A one-dimensional cluster A₂B₂ with contact forces

The real line holds two bosons A of mass 3 and two bosons B of mass 1. H = Σpᵢ²/2mᵢ + Σgᵢⱼδ(xᵢ − xⱼ) over six pairs (ħ = 1), where g(AA) = −1, g(AB) = −2 and g(BB) = −1. Is A₂B₂ stable, and where is the bottom E of its spectrum?

Decimal bounds, including those on the margin of stability, are rounded outwards (lower ones down, upper ones up). Percentages come from the printed bounds.

A pair of reduced mass μ has the cusp exp(−κ|x|), with κ = −μg: κ(AA) = 1 × 3/2 = 3/2, κ(AB) = 2 × 3/4 = 3/2 and κ(BB) = 1 × 1/2 = 1/2. So A₂ is bound at −½ × 3/2 × 1 = −3/4, AB is bound at −½ × 3/2 × 2 = −3/2 and B₂ is bound at −½ × 1/2 × 1 = −1/4.

Hall–Post: the internal kinetic energy is the sum of the pairs' relative ones with weights (mᵢ + mⱼ)/8, and each weight divides that pair's energy. That gives E ≥ −(3/4)/(3/4) − 4 × (3/2)/(1/2) − (1/4)/(1/4) = −14.

Barta: E is at least the least Hψ/ψ of any positive ψ. The product ψ of the six cusps cancels every δ, and decays in each gap at the rate a = Σκ of the pairs spanning it. With vᵢ = −∂ᵢ ln ψ/mᵢ, the four orderings up to reflection have
ordering | a | v | Hψ/ψ = −Σ½mv² | probability
AABB | 9/2, 6, 7/2 | −3/2, −1/2, 5/2, 7/2 | −27/8 − 3/8 − 25/8 − 49/8 = −13 | 105/361
ABAB | 9/2, 5, 7/2 | −3/2, −1/2, 1/2, 7/2 | −27/8 − 1/8 − 3/8 − 49/8 = −10 | 126/361
ABBA | 9/2, 5, 9/2 | −3/2, −1/2, 1/2, 3/2 | −27/8 − 1/8 − 1/8 − 27/8 = −7 | 49/361
BAAB | 7/2, 5, 7/2 | −7/2, −1/2, 1/2, 7/2 | −49/8 − 3/8 − 3/8 − 49/8 = −13 | 81/361
The least value, in AABB and BAAB, proves E ≥ −13. The probabilities go as 1/Πa, halved for ABBA and BAAB with no separate mirror image, and averaging gives E ≤ −4021/361 ≤ −11.1385.

The v need not be a gradient. Squaring ∂ᵢ + mᵢvᵢ proves E ≥ −max Σ½mv² whenever the separation speeds of two neighbours, before and after their exchange, add up to at least −2g: 2 for AA, 4 for AB and 2 for BB. The optimum rounds to this, with v reversed and negated in mirror images.
ordering | v | Σ½mv²
AABB | −1.43, −0.43, 2.28, 3.28 | 11.3231
ABAB | −1.75, −0.5, 0.79, 3.37 | 11.33335
ABBA | −1.92, −0.5, 0.5, 1.92 | 11.3092
BAAB | −3.25, −0.5, 0.5, 3.25 | 11.3125
In AABB, for instance, AA has 2 × 1 = 2, AB has 2.71 + 1.29 = 4 with ABAB and BB has 2 × 1 = 2. Hence E ≥ −11.33335.

For an upper bound, let the rate in a gap depend freely on the two groups that it separates: a = 4.8 for A–AB₂, 3.3 for B–A₂B, 5.7 for A₂–B₂ and 5.3 for AB–AB.
ordering | probability, rounded to sum to 1 | v | Σ½mv² | contacts Σga
AABB | 0.3099 | −1.6, −0.3, 2.4, 3.3 | 12.30 | −4.8 − 11.4 − 3.3 = −19.5
ABAB | 0.3332 | −1.6, −0.5, 2/3, 3.3 | 10.08 | −9.6 − 10.6 − 6.6 = −26.8
ABBA | 0.1145 | −1.6, −0.5, 0.5, 1.6 | 7.930 | −9.6 − 5.3 − 9.6 = −24.5
BAAB | 0.2424 | −3.3, −2/3, 2/3, 3.3 | 12.22 | −6.6 − 5.3 − 6.6 = −18.5
The unrounded entries give E ≤ −11.2231, and sums of 3, 8 and 24 such functions, with identical particles told apart and then symmetrized, give −11.2347, −11.2574 and −11.2604 (0.73 s).

Against E ≤ −11.2604, relative gaps are 24% for Hall–Post, 15% for Barta and 0.55% for the unrounded v, whose bound is −11.3224 (6 ms). Uncertified, the optimum's multipliers (and the trial state) give probability 0.319 (0.332) to ABAB, 0.330 (0.316) to AABB and 0.258 (0.245) to BAAB, the trial state's three likeliest orderings, while ⟨δ⟩ is 2.64 (2.72) for AA, 2.29 (2.27) for AB and 1.67 (1.65) for BB.

The same bound on the fragments gives thresholds of at least −5.1208 for B + A₂B, −4 for A + AB₂, −3 for AB + AB and −1 for A₂ + B₂. So A₂B₂ is stable, by at least 6.1396, or about 55% of |E|.